An electron in a nanocrystal of tetrahedral symmetry with 28 facets

In nm, the crystal is cut out by x + y ≤ 8, x + y − z ≤ 7 and 2x + y + z ≤ 14, with their images under permutations of x, y and z and changes of two signs. Bound the lowest eigenvalue λ of the continuum −∇² with hard walls, and the confinement energy 38.1λ/m meV for an effective mass of m = 0.1 electron masses.

Bounds are rounded outwards (lower ones down, upper ones up). Gaps, percentages and energies in meV come from the printed bounds.

facet | copies | corners | area | distance from (0, 0, 0) | copies×area/distance
x + y = 8 | 12 | (5, 3, 1), (3, 5, 1), (4, 4, 2) | √2 | 4√2 | 3
x + y − z = 7 | 4 | (5, −1, −3), (3, −1, −5), (0, 0, −7), (−1, 3, −5), (−1, 5, −3), (0, 7, 0), (3, 5, 1), (5, 3, 1), (7, 0, 0) | 38√3 | 7√3/3 | 456/7
2x + y + z = 14 | 12 | (7, 0, 0), (5, 3, 1), (4, 4, 2), (7/2, 7/2, 7/2), (4, 2, 4), (5, 1, 3) | 9√6/2 | 7√6/3 | 162/7

The volume is 32 + 1064/3 + 252 = 1916/3, and a ball of that volume has a lower level (Faber–Krahn), so λ ≥ 0.3458. A trial state that is constant on scaled copies of the surface gives λ ≤ π²Σ(area/distance)/(3×volume) ≈ π²×91.286/(3×638.67), at most 0.4703.

The section at height z or −z has the area S = 98 − 22z²/3 for 0 ≤ z ≤ 1, 109 − 18z − z²/3 for 1 ≤ z ≤ 2, 343/3 − 70z/3 + z² for 2 ≤ z ≤ 3, 325/3 − 58z/3 + z²/3 for 3 ≤ z ≤ 7/2, 43 + 18z − 5z² for 7/2 ≤ z ≤ 4, 171 − 46z + 3z² for 4 ≤ z ≤ 5 and 196 − 56z + 4z² for 5 ≤ z ≤ 7. By Faber–Krahn in the plane it costs at least V = (2.4048255…)²π/S, so the lowest level of −f″ + Vf is a lower bound. With each slab's least V, integrate −f″ + Vf = 0.313f downwards from f(7) = 0:

down to z | largest S | V ≥ | −f′/f
6.8 | 0.1600 | 113 | 10.9
6.4 | 1.440 | 12.6 | 3.73
6 | 4.000 | 4.54 | 2.30
5.6 | 7.840 | 2.31 | 1.65
5.2 | 12.96 | 1.40 | 1.27
4.8 | 19.32 | 0.940 | 1.01
4.4 | 26.68 | 0.680 | 0.828
4 | 35.00 | 0.519 | 0.685
3.6 | 43.00 | 0.422 | 0.573
3.2 | 49.88 | 0.364 | 0.483
2.8 | 56.84 | 0.319 | 0.407
2.4 | 64.09 | 0.283 | 0.339
2 | 71.67 | 0.253 | 0.277
1.6 | 79.35 | 0.228 | 0.219
1.2 | 86.92 | 0.209 | 0.163
0.8 | 93.31 | 0.194 | 0.108
0.4 | 96.83 | 0.187 | 0.055
0 | 98.00 | 0.185 | 0.0030

With no node and f still growing at the middle, λ ≥ 0.313. Among states even under x ↔ y and x ↔ −y, Liu's Crouzeix–Raviart bound (11612 faces) puts the first two levels above 0.366 and 0.659. Given the second, Lehmann–Goerisch turns each Ritz upper bound into a lower one, here with polynomials on 140 tetrahedra:

degree | functions | lower | upper | gap/upper | time
2 | 176 | 0.391 | 0.404 | 3.2% | 40 ms
3 | 602 | 0.39832 | 0.39878 | 0.12% | 90 ms
4 | 1440 | 0.398555 | 0.398636 | 0.020% | 0.2 s
6 | 4912 | 0.398601 | 0.398613 | 0.0030% | 1.1 s

With 0.398601 ≤ λ ≤ 0.398613, the energy is 151.866 to 151.872 meV, of which Faber–Krahn proves 87% and the slices 79%. The lowest level that is odd under x ↔ y lies in [0.77096, 0.77145], by the same method, so it is 141.86 to 142.06 meV higher.